The lowest energy per electron in the attractive Hubbard model on the dice lattice

Spin-½ electrons move on an infinite two-dimensional lattice with sites A, B and C in each cell. Each cell's bonds, with the far end's cell offset in brackets, are A–B, B–A(1,0), C–A(1,0), B–A(0,1), C–A(0,1), C–A(1,1). Coordination numbers are 6 for A, and 3 for B and C.

  H = −Σ_bonds t T_ij + Σ_sites U d_i,

with T_ij = Σ_σ (c†_iσ c_jσ + h.c.), n_i = n_i↑ + n_i↓ and d_i = n_i↑ n_i↓. Here t = 1 and U = −1. What is the least x = x_c for which H + xN ≥ 0 at every electron number N? Then −x_c is the infimum of the energy per electron.

Bounds are rounded outwards (lower ones down, upper ones up), and Lanczos's values of Δ up; a tiny safety margin can shift even round values. Percentages come from the printed bounds.

A lower bound on x_c. A pair of energy Δ shows that x_c ≥ −Δ/2. At wave vector k the one-electron levels solve ε³ − (6 + 4 cos k₁ + 4 cos k₂ + 4 cos(k₁ − k₂))ε = 0. Apply 2 c†_A↑ c†_A↓ + c†_B↑ c†_B↓ + c†_C↑ c†_C↓, summed over the cells R with phase exp(ik·R) at k = (0, 0), to the empty lattice. Lanczos's recursion from this state has the diagonal elements −1, 0, 0, 0, 0 and squared couplings 18, 22, 192/11, 656/33. Two vectors give Δ = −0.5 − √(0.25 + 18) ≤ −4.7720, and further ones −6.5748, −7.3145 and −7.7317.
A larger basis has every configuration, up to translation, that H reaches in a few steps from a pair within one site. With 141 of them, the lowest Δ is about −7.763 at k = (0, 0), −7.251 at (0, π/2), −5.947 at (0, π), −7.085 at (π/3, −π/3), −5.382 at (2π/3, −2π/3), −6.869 at (2π/3, 2π/3) and −6.289 at (π, π/2). At k = (0, 0) the proved bounds are:
steps | configurations | x_c is at least
1 | 15 | 2.3860
2 | 45 | 3.2874
3 | 81 | 3.6831
4 | 141 | 3.8816
6 | 291 | 4.0575
9 | 603 | 4.1521
11 | 885 | 4.1799
One electron at k = (0, 0) has energy at most −4.2426, so x_c ≥ 4.2426, which is better.

An upper bound. Spread the terms of one cell of H + xN over equivalent places in a cluster operator h. The whole is then a positive sum of symmetric copies of h, so if the empty state is lowest in each, it is an exact ground state. The table has the least x for which this was proved, with each type of term's total shared equally and with the shares optimized. The equivalent sites are B ~ C. Sites are named by position, so B10 is site B of cell (1,0).
row | sites | bonds | equal weights | optimized | excess over 4.2426 | seconds
(a) | A00 B00 | 1 | 4.501 | 4.501 | 6.1% | <0.1
(b) | B00 C00 A01 | 2 | 4.440 | 4.440 | 4.7% | <0.1
(c) | A00 B00 A01 | 2 | 4.403 | 4.403 | 3.8% | <0.1
(d) | B00 C00 A01 A10 | 4 | 4.378 | 4.378 | 3.2% | <0.1
(e) | A00 B00 A01 A10 | 3 | 4.359 | 4.359 | 2.7% | <0.1
(f) | B00 C00 A01 B01 A10 | 5 | 4.567 | 4.359 | 2.7% | <0.1
(g) | A00 B00 C00 A01 A10 | 5 | 4.555 | 4.345 | 2.4% | 0.1
(h) | B00 C00 A01 B01 A10 A11 | 7 | 4.493 | 4.335 | 2.2% | 0.2
(i) | A00 B00 C00 A01 A10 A11 | 6 | 4.574 | 4.326 | 2.0% | 0.1
(j) | B00 C00 A01 B01 A10 B10 A11 | 9 | 4.409 | 4.326 | 2.0% | 0.7
(k) | A00 B00 C00 A01 B01 A10 A11 | 8 | 4.640 | 4.319 | 1.8% | 1

Row (a), with sites numbered from 1 as listed, has bonds 12. At x = 4.51, take
  h = −6 T_12 − d_1 − 2 d_2 + 4.51 n_1 + 9.02 n_2.
With 1, 2, … electrons the lowest levels are all positive: about 0.36, 0.03, 12.54, 24.06. So x_c ≤ 4.51. The table's 4.501 has a separate certificate, not shown, with less rounded coefficients.

Row (b) has bonds 13 23. At x = 4.44, take
  h = −6(T_13 + T_23)/2 − d_3 − 2(d_1 + d_2)/2 + 4.44 n_3 + 8.88(n_1 + n_2)/2.
The levels are all positive: about 0.20, 0.00009, 4.19, 7.88, 15.96, 23.64. So x_c ≤ 4.44.

Row (d) has bonds 13 14 23 24. At x = 4.38, take
  h = −6(T_13 + T_14 + T_23 + T_24)/4 − (d_3 + d_4)/2 − 2(d_1 + d_2)/2 + 4.38(n_3 + n_4)/2 + 8.76(n_1 + n_2)/2.
The levels are all positive: about 0.09, 0.004, 2.03, 3.80, 8.01, 11.71, 17.63, 23.28. So x_c ≤ 4.38. The table's 4.378 has a separate certificate.

Row (g) has bonds 12 24 25 34 35. At x = 4.35, take
  h = −1.865 T_12 − 3.958(T_24 + T_25)/2 − 0.177(T_34 + T_35)/2 − 0.3 d_1 − 0.7(d_4 + d_5)/2 − 2.069 d_2 + 0.069 d_3 + 1.346 n_1 + 3.004(n_4 + n_5)/2 + 8.503 n_2 + 0.197 n_3.
The levels are all positive: about 0.04, 0.005, 0.24, 0.53, 1.83, 2.97, 4.35, 5.52, 15.04, 23.10. So x_c ≤ 4.35. The table's 4.345 has a separate certificate.

Row (k) is best, and equal weights reach only 4.359. Result: 4.2426 ≤ x_c ≤ 4.319. So no larger complex can lie more than 0.0764 per electron below the best of the trial states. The upper bound comes from row (k), by a separate certificate that is not shown.